Rydberg blockade on a 22-site patch of the maple-leaf lattice, at detuning Δ = 1.5

22 atoms sit on a triangular grid of spacing 1 (dots are empty):
 .   .   1   2   3   .
   4   5   6   7   8
 9  10  11   .  12  13
   .  14  15  16  17
 .  18  19  20  21   .
   .  22   .   .   .
A radius of 1.3 blockades 44 pairs. No such pair may be doubly excited. In units of half the Rabi frequency, H = −Σ σˣᵢ − Δk on the allowed configurations, where k counts excited atoms and Δ = 1.5. Bound the lowest energy E₀.

Bounds, including those on Hψ/ψ, ⟨k⟩ and the cliques' levels, are rounded outwards (lower ones down, upper ones up). Widths come from the printed bounds.

Keeping the blockade only inside the cliques {1,5,6}, {2}, {3,7,8}, {4,9,10}, {11,14,15}, {12,13,17}, {16,20,21}, {18,19,22} enlarges the space, which can only lower the energy. Each clique is then a superatom whose drive grows as √size, with lowest level −(1.5 + √(2.25 + 4×3))/2 > −2.638 and −(1.5 + √(2.25 + 4×1))/2 = −2, so E₀ ≥ −7×2.638 − 2 = −20.466.

Off-diagonal elements are ≤ 0, so E₀ ≥ min Hψ/ψ for any ψ > 0 (Barta). The N(k) configurations with k excitations leave at most F(k) atoms free to be excited. Take ψ = 0.93ᵏ. Then Hψ/ψ (last column) is lowest for an excited set that leaves the most free:
k | N | such a set | its free atoms | F | −k/0.93 − 1.5k − 0.93F ≥
0 | 1 | {} | {1…22} | 22 | −20.46
1 | 22 | {9} | {1,2,3,5,6,7,8,11…22} | 19 | −20.25
2 | 187 | {9,22} | {1,2,3,5,6,7,8,11…17,20,21} | 16 | −20.04
3 | 782 | {9,14,22} | {1,2,3,5,6,7,8,12,13,16,17,20,21} | 13 | −19.82
4 | 1701 | {5,9,14,22} | {2,3,7,8,12,13,16,17,20,21} | 10 | −19.61
5 | 1876 | {2,5,9,14,22} | {8,12,13,16,17,20,21} | 7 | −19.39
6 | 945 | {2,5,8,9,14,22} | {16,17,20,21} | 4 | −19.18
7 | 165 | {2,5,8,9,14,17,20} | {22} | 1 | −18.96
8 | 1 | {2,5,8,9,14,17,20,22} | {} | 0 | −20.61
So this ψ gives E₀ ≥ −20.61. From above, ψ = 1ᵏ weights the rows by N×1ᵏ ≈ 1, 22, 187, 782, 1701, 1876, 945, 165, 1. The unrounded weights give ⟨k⟩ ≥ 4.535, so E₀ ≤ −(1.5 + 2/1)⟨k⟩ ≤ −15.87.

Now let ψ be any function of k. Barta gives E₀ ≥ −19.37 if every ratio r(k) = ψ(k+1)/ψ(k) has F(k)r(k) ≤ 19.37 − 1.5k − k/r(k−1). Rounding each down:
  r(0) = 19.37/22 → 0.8804
  r(1) = (19.37 − 1.5 − 1/0.8804)/19 → 0.8807
  r(2) = (19.37 − 3 − 2/0.8807)/16 → 0.8811
  r(3) = (19.37 − 4.5 − 3/0.8811)/13 → 0.8819
  r(4) = (19.37 − 6 − 4/0.8819)/10 → 0.8834
  r(5) = (19.37 − 7.5 − 5/0.8834)/7 → 0.8871
  r(6) = (19.37 − 9 − 6/0.8871)/4 → 0.9015
  r(7) = (19.37 − 10.5 − 7/0.9015)/1 → 1.1051
and finally 19.37 − 12 − 8/1.1051 ≈ 0.13 ≥ 0. This is a tridiagonal eigenproblem with squared off-diagonals (k+1)F(k) = 22, 38, 48, 52, 50, 42, 28, 8. Rayleigh's upper bound replaces F(k) by its mean (k+1)N(k+1)/N(k), giving 22, 2²×187/22 ≈ 34.0, 3²×782/187 ≈ 37.6, 4²×1701/782 ≈ 34.8, 5²×1876/1701 ≈ 27.6, 6²×945/1876 ≈ 18.1, 7²×165/945 ≈ 8.56, 8²×1/165 ≈ 0.388.

Barta's and Rayleigh's bounds, each optimized separately, with parameters counted after symmetry and widths relative to the 4.619 that driving provably gains below −12:
  ψ(k), from the two tridiagonal eigenvalues (8 parameters): [−19.3672, −15.9373], 74%
  a factor per excited atom (22 parameters, 0.1 s): [−19.4769, −16.4524], 65%
  × a function of k (29 parameters, 0.2 s): [−18.5737, −16.4619], 46%
  × a factor per free atom (49 parameters, 1 s): [−17.2841, −16.5836], 15%
  × pair factors at distance 2 in the blockade graph (95 parameters, 9 s): [−17.0339, −16.5908], 9.6%
  eigenvector (all 5680 configurations): [−16.6191, −16.6190]

Eigenvectors also give E₀ ≥ −15.4298 at Δ = 1.25 and −17.9195 at 1.75. By concavity in Δ, the ground state's ⟨k⟩ lies between 4(16.619 − 15.4298) = 4.7568 and 4(17.9195 − 16.619) = 5.202.